# A lower bound for every wave function made of electron pairs in fixed orbitals: two Si–C σ bonds and two Si–H σ bonds of dimethylsilane

Dimethylsilane (C₂H₈Si, SMILES C[SiH2]C, with its heavy atoms numbered from the left). Bond lengths in Å: C1–Si, Si–C3 1.90; Si–H7, Si–H8 1.47. We keep 8 electrons in 8 localized RHF/cc-pVDZ orbitals, and freeze the other 26. Filled in the mean field: 1 = σ(C1–Si), 2 = σ(Si–C3), 3 = σ(Si–H7), 4 = σ(Si–H8). Empty: 5 = σ*(C1–Si), 6 = σ*(Si–C3), 7 = σ*(Si–H7), 8 = σ*(Si–H8). Only h_pp and the Coulomb and exchange integrals are kept, as no others matter below.

H = Σ h_pq E_pq + ½ Σ (pq|rs) (E_pq E_rs − δ_qr E_ps), where E_pq = a†_p↑ a_q↑ + a†_p↓ a_q↓. It is defined by these rounded integrals, in units of 5 millihartree, with h_pq = h_qp and (pq|rs) = (qp|rs) = (rs|pq). Any others are zero.
h11 = −554, h22 = −554, h33 = −546, h44 = −546, h55 = −429, h66 = −429, h77 = −431, h88 = −431
(11|11) = 121, (11|22) = 54, (11|33) = 54, (11|44) = 54, (11|55) = 94, (11|66) = 59, (11|77) = 60, (11|88) = 60, (22|22) = 121, (22|33) = 54, (22|44) = 54, (22|55) = 59, (22|66) = 94, (22|77) = 60, (22|88) = 60, (33|33) = 119, (33|44) = 54, (33|55) = 59, (33|66) = 59, (33|77) = 99, (33|88) = 59, (44|44) = 119, (44|55) = 59, (44|66) = 59, (44|77) = 59, (44|88) = 99, (55|55) = 84, (55|66) = 62, (55|77) = 62, (55|88) = 62, (66|66) = 84, (66|77) = 62, (66|88) = 62, (77|77) = 92, (77|88) = 63, (88|88) = 92
(12|12) = 1, (13|13) = 1, (14|14) = 1, (15|15) = 20, (16|16) = 3, (17|17) = 3, (18|18) = 3, (23|23) = 1, (24|24) = 1, (25|25) = 3, (26|26) = 20, (27|27) = 3, (28|28) = 3, (34|34) = 1, (35|35) = 3, (36|36) = 3, (37|37) = 22, (38|38) = 3, (45|45) = 3, (46|46) = 3, (47|47) = 3, (48|48) = 22, (56|56) = 4, (57|57) = 5, (58|58) = 5, (67|67) = 5, (68|68) = 5, (78|78) = 4

Proved bounds are rounded outwards, the gaps between them come from the printed numbers, and a number after “at most” is rounded up. Means, estimates and other approximate numbers below are rounded one at a time, so a list of them can miss its exact total in the last digit, and one that shows as zero may just be small.

Let E be the lowest energy of 8 electrons among states in which each of these orbitals is either empty or doubly occupied (seniority zero). They include perfect pairing, the antisymmetrized geminal power and pair coupled cluster in these orbitals, so a lower bound on E limits the expectation value of H in any of those wave functions.

## Pairs as hard-core bosons

Let b_p = a_p↓ a_p↑ and N_p = b_p†b_p, which is 0 or 1. The b of different orbitals commute, and b_p b_p† = 1 − N_p. On these states
H = Σ_p (2 h_pp + (pp|pp)) N_p + Σ_{p<q} (4 (pp|qq) − 2 K_pq) N_p N_q + Σ_{p<q} K_pq (b_p†b_q + b_q†b_p),
with K_pq = (pq|pq). Count departures from the mean-field state Φ by x_i = 1 − N_i for its filled orbitals and x_a = N_a for its empty ones. Then the first two sums are
D = −2636 + 345 x1 + 345 x2 + 331 x3 + 331 x4 + 252 x5 + 252 x6 + 280 x7 + 280 x8 + 214 x1x2 + 214 x1x3 + 214 x1x4 − 336 x1x5 − 230 x1x6 − 234 x1x7 − 234 x1x8 + 214 x2x3 + 214 x2x4 − 230 x2x5 − 336 x2x6 − 234 x2x7 − 234 x2x8 + 214 x3x4 − 230 x3x5 − 230 x3x6 − 352 x3x7 − 230 x3x8 − 230 x4x5 − 230 x4x6 − 230 x4x7 − 352 x4x8 + 240 x5x6 + 238 x5x7 + 238 x5x8 + 238 x6x7 + 238 x6x8 + 244 x7x8

## A trial state

Moving a pair from i to a raises D by some Δ. If that were the only excitation, it would have the amplitude −t, with t = K/(Δ/2 + √(Δ²/4 + K²)), and would lower the energy by K t. These are the main ones. Of the 16 excitations with a nonzero K, we keep only the ten with the largest t.

| i → a | K | Δ | t | K t |
| --- | --- | --- | --- | --- |
| 1 → 5 | 20 | 261 | 0.076 | 1.52 |
| 1 → 6 | 3 | 367 | 0.008 | 0.02 |
| 2 → 5 | 3 | 367 | 0.008 | 0.02 |
| 2 → 6 | 20 | 261 | 0.076 | 1.52 |
| 3 → 5 | 3 | 353 | 0.0085 | 0.03 |
| 3 → 6 | 3 | 353 | 0.0085 | 0.03 |
| 3 → 7 | 22 | 259 | 0.08434 | 1.86 |
| 4 → 5 | 3 | 353 | 0.0085 | 0.03 |
| 4 → 6 | 3 | 353 | 0.0085 | 0.03 |
| 4 → 8 | 22 | 259 | 0.08434 | 1.86 |

Tuning the amplitudes numerically for the lowest energy gives
ψ = exp(−0.08 b5†b1 − 0.01 b6†b1 − 0.01 b5†b2 − 0.08 b6†b2 − 0.01 b5†b3 − 0.01 b6†b3 − 0.08 b7†b3 − 0.01 b5†b4 − 0.01 b6†b4 − 0.08 b8†b4) Φ.
Summing exactly over its 41 configurations gives ⟨x⟩ ≈ (0.006, 0.006, 0.007, 0.007, 0.007, 0.007, 0.006, 0.006). D has the mean −2629.177 and the hops −13.653, both rounded up, so E ≤ −2642.83.

## A nearly linear bound on D

The squares will need a positive multiple of each x, so first get rid of most of D's products. They are large, but they are nearly those of the square of the total charge. With y_i = −x_i and y_a = x_a, the sum Σ y is zero, so we may subtract (Σ λ_p y_p)(Σ y). That takes λ_p + λ_q from the coefficient of each y_p y_q, and λ_p from that of x_p, as x² = x. If every y_p y_q had the same coefficient, taking each λ to be half of it would remove them all. In general we tune the λ numerically for the best final bound, together with the bounds on the products that remain. That tuning allows the square of any combination of the b, or of the b†, and not only the simpler squares in the next section. Tuning the λ, with general squares and nothing rounded, reaches a lower bound of about −2643.42 (computed, not proved). With
λ = (109, 109, 108, 108, 121, 121, 122, 122),
D = −2636 + 236 x1 + 236 x2 + 223 x3 + 223 x4 + 131 x5 + 131 x6 + 158 x7 + 158 x8 − 4 x1x2 − 3 x1x3 − 3 x1x4 − 106 x1x5 − 3 x1x7 − 3 x1x8 − 3 x2x3 − 3 x2x4 − 106 x2x6 − 3 x2x7 − 3 x2x8 − 2 x3x4 − x3x5 − x3x6 − 122 x3x7 − x4x5 − x4x6 − 122 x4x8 − 2 x5x6 − 5 x5x7 − 5 x5x8 − 5 x6x7 − 5 x6x8
Drop the positive products. Bound each negative one by its own x, using x_p (1 − x_q) ≥ 0:
−4 x1x2 ≥ −4 x1, −3 x1x3 ≥ −3 x1, −3 x1x4 ≥ −3 x1, −106 x1x5 ≥ −62 x1 − 44 x5, −3 x1x7 ≥ −3 x1, −3 x1x8 ≥ −3 x1, −3 x2x3 ≥ −3 x2, −3 x2x4 ≥ −3 x2, −106 x2x6 ≥ −62 x2 − 44 x6, −3 x2x7 ≥ −3 x2, −3 x2x8 ≥ −3 x2, −2 x3x4 ≥ −2 x3, −x3x5 ≥ −x5, −x3x6 ≥ −x6, −122 x3x7 ≥ −50 x3 − 72 x7, −x4x5 ≥ −x5, −x4x6 ≥ −x6, −122 x4x8 ≥ −50 x4 − 72 x8, −2 x5x6 ≥ −2 x6, −5 x5x7 ≥ −5 x5, −5 x5x8 ≥ −5 x5, −5 x6x7 ≥ −5 x6, −5 x6x8 ≥ −5 x6
That leaves
D ≥ −2636 + 158 x1 + 162 x2 + 171 x3 + 173 x4 + 75 x5 + 73 x6 + 86 x7 + 86 x8

## Squares that vanish to first order

To first order in its amplitudes, a state like ψ is annihilated by B_i = b_i† + Σ_a t_ia b_a† and by B_a = b_a + Σ_i t_ia b_i. Subtract Σ z_p B_p†B_p from H. That removes the hop between i and a exactly if t_ia = K_ia/(z_i + z_a). The squares of the B also contain z_p x_p + r_p (1 − x_p), where r_p = Σ_q z_q t_pq², which we round up, and the r are what lowers the bound. A hop c between two filled or two empty orbitals becomes a square when |c| (x_p + x_q) is added, so that is taken from the x too. The z should be as large as all this allows. Subtracting μ Σ y trades the filled orbitals' coefficients against the empty ones'. The numerically tuned value μ = −48 leaves room for
z = (108.8, 112.8, 121.9, 123.9, 110.8, 108.8, 121.9, 121.9)
B1 = b1† + (20/219.6) b5† + (3/217.6) b6† + (3/230.7) b7† + (3/230.7) b8†
B2 = b2† + (3/223.6) b5† + (20/221.6) b6† + (3/234.7) b7† + (3/234.7) b8†
B3 = b3† + (3/232.7) b5† + (3/230.7) b6† + (22/243.8) b7† + (3/243.8) b8†
B4 = b4† + (3/234.7) b5† + (3/232.7) b6† + (3/245.8) b7† + (22/245.8) b8†
B5 = b5 + (20/219.6) b1 + (3/223.6) b2 + (3/232.7) b3 + (3/234.7) b4
B6 = b6 + (3/217.6) b1 + (20/221.6) b2 + (3/230.7) b3 + (3/232.7) b4
B7 = b7 + (3/230.7) b1 + (3/234.7) b2 + (22/243.8) b3 + (3/245.8) b4
B8 = b8 + (3/230.7) b1 + (3/234.7) b2 + (3/243.8) b3 + (22/245.8) b4

The squares' cross terms also change the hops between two filled or two empty orbitals, to c = K_pq − Σ_s z_s t_ps t_qs. The table below adds up their unrounded sizes for each orbital, and rounds up. The c are about
0.69 for 1–2, 0.69 for 1–3, 0.69 for 1–4, 0.69 for 2–3, 0.70 for 2–4, 0.69 for 3–4, 3.69 for 5–6, 4.69 for 5–7, 4.69 for 5–8, 4.69 for 6–7, 4.69 for 6–8, 3.69 for 7–8

| orbital | coefficient of x, with μ | z | r | sizes of its leftover hops | what is left |
| --- | --- | --- | --- | --- | --- |
| 1 | 110 | 108.8 | 0.981 | 2.07 | 0.111 |
| 2 | 114 | 112.8 | 0.947 | 2.08 | 0.067 |
| 3 | 123 | 121.9 | 1.048 | 2.08 | 0.068 |
| 4 | 125 | 123.9 | 1.031 | 2.09 | 0.041 |
| 5 | 123 | 110.8 | 0.964 | 13.07 | 0.094 |
| 6 | 121 | 108.8 | 0.981 | 13.07 | 0.111 |
| 7 | 134 | 121.9 | 1.048 | 13.08 | 0.068 |
| 8 | 134 | 121.9 | 1.048 | 13.08 | 0.068 |

No leftover is negative. Hence E ≥ −2636 − 0.981 − 0.947 − 1.048 − 1.031 − 0.964 − 0.981 − 1.048 − 1.048 = −2644.048.

The lower bound is at most 1.22 below the upper bound. Evaluating each nonnegative part in ψ shows where that slack lies.

| part | slack |
| --- | --- |
| the squares for the filled orbitals | 0.17 |
| the squares for the empty orbitals | 0.17 |
| the squares for the leftover hops | 0.44 |
| the products that were dropped or bounded | 0.42 |
| the leftover terms in x, and rounding | 0.01 |
| rounding of the total and of the rows above | 0.01 |

## Putting the other hops to work

A hop K between two filled or two empty orbitals was paid for by the plain square of b_p + b_q or its adjoint, which doesn't vanish on ψ. Use the square of B_p + B_q instead. It pays for part of the main hops as well, and should win back up to about K Σ_s (t_ps + t_qs)².

| hop | K | estimated gain |
| --- | --- | --- |
| 1–2 | 1 | 0.02 |
| 1–3 | 1 | 0.02 |
| 1–4 | 1 | 0.02 |
| 2–3 | 1 | 0.02 |
| 2–4 | 1 | 0.02 |
| 3–4 | 1 | 0.02 |
| 5–6 | 4 | 0.09 |
| 5–7 | 5 | 0.11 |
| 5–8 | 5 | 0.11 |
| 6–7 | 5 | 0.11 |
| 6–8 | 5 | 0.11 |
| 7–8 | 4 | 0.09 |

Do this for 1–2, 1–3, 1–4, 2–3, 2–4, 3–4, 5–6, 5–7, 5–8, 6–7, 6–8 and 7–8. So subtract Σ Z_pq B_p†B_q, where the matrix Z has z on its diagonal and these K off it, and is positive definite. The amplitudes must now solve Σ_j Z_ij t_ja + Σ_b t_ib Z_ba = K_ia, and r_p = Σ t_pq Z_qs t_sp. With μ = −43, take
z = (115, 119, 128.1, 130, 118.1, 116.1, 129.2, 129.2)
B1 = b1† + 0.0851 b5† + 0.0106 b6† + 0.0097 b7† + 0.0097 b8†
B2 = b2† + 0.0104 b5† + 0.0844 b6† + 0.0096 b7† + 0.0096 b8†
B3 = b3† + 0.0097 b5† + 0.0098 b6† + 0.0849 b7† + 0.0096 b8†
B4 = b4† + 0.0096 b5† + 0.0097 b6† + 0.0095 b7† + 0.0842 b8†
B5 = b5 + 0.0851 b1 + 0.0104 b2 + 0.0097 b3 + 0.0096 b4
B6 = b6 + 0.0106 b1 + 0.0844 b2 + 0.0098 b3 + 0.0097 b4
B7 = b7 + 0.0097 b1 + 0.0096 b2 + 0.0849 b3 + 0.0095 b4
B8 = b8 + 0.0097 b1 + 0.0096 b2 + 0.0096 b3 + 0.0842 b4

The squares' cross terms also change the hops between two filled or two empty orbitals, to c = K_pq − Z_pq − Σ t_ps Z_su t_uq. The table below adds up their unrounded sizes for each orbital, and rounds up. The c are about
−0.28 for 1–2, −0.28 for 1–3, −0.28 for 1–4, −0.28 for 2–3, −0.28 for 2–4, −0.28 for 3–4, −0.24 for 5–6, −0.24 for 5–7, −0.23 for 5–8, −0.24 for 6–7, −0.24 for 6–8, −0.24 for 7–8

| orbital | coefficient of x, with μ | z | r | sizes of its leftover hops | what is left |
| --- | --- | --- | --- | --- | --- |
| 1 | 115 | 115 | 0.92 | 0.85 | 0.07 |
| 2 | 119 | 119 | 0.89 | 0.84 | 0.05 |
| 3 | 128 | 128.1 | 0.992 | 0.85 | 0.042 |
| 4 | 130 | 130 | 0.975 | 0.84 | 0.135 |
| 5 | 118 | 118.1 | 0.876 | 0.72 | 0.056 |
| 6 | 116 | 116.1 | 0.891 | 0.72 | 0.071 |
| 7 | 129 | 129.2 | 0.963 | 0.72 | 0.043 |
| 8 | 129 | 129.2 | 0.961 | 0.72 | 0.041 |

No leftover is negative. Rounding the amplitudes leaves hops between filled and empty orbitals whose sizes add up to at most 0.105. Hence E ≥ −2636 − 0.92 − 0.89 − 0.992 − 0.975 − 0.876 − 0.891 − 0.963 − 0.961 − 0.105 = −2643.573.

The lower bound is at most 0.75 below the upper bound. Evaluating each nonnegative part in ψ shows where that slack lies.

| part | slack |
| --- | --- |
| the squares for the filled orbitals | 0.08 |
| the squares for the empty orbitals | 0.09 |
| the squares for the leftover hops | 0.04 |
| the products that were dropped or bounded | 0.42 |
| the leftover terms in x, and rounding | 0.12 |

## Testing a natural-orbital functional

Piris's functional PNOF7 prescribes the means of x_p x_q and b_p†b_q directly, without a wave function. Pair the orbitals as 1–5, 2–6, 3–7 and 4–8, and let φ_p = √(⟨x_p⟩(1 − ⟨x_p⟩)). The two orbitals of a pair are excited together, with ⟨b_i†b_a⟩ = −φ_i. Orbitals of different pairs are excited independently, and yet have ⟨b_p†b_q⟩ = −φ_p φ_q. With ⟨x⟩ = 0.008, 0.008, 0.009 and 0.009 for the pairs, which is near its minimum, and 0 for any other orbital, its energy is about −2643.78. That is below the bound, so no paired state has these means, and some part of the proof must be negative for them.

| part | value for PNOF7 |
| --- | --- |
| the squares for the filled orbitals | −0.21 |
| the squares for the empty orbitals | −0.66 |
| the squares for the leftover hops | 0.11 |
| the products that were dropped or bounded | 0.45 |
| the leftover terms in x, and rounding | 0.12 |
| rounding of the total and of the rows above | −0.02 |

## Result

So, rounding outwards, −2643.58 ≤ E ≤ −2642.83 is proved for this Hamiltonian. The window is 0.75 wide (about 3.8 millihartree), against the 6.83 by which the upper bound lies below the mean-field determinant. Diagonalizing in floating point gives E ≈ −2642.96, which isn't part of the proof.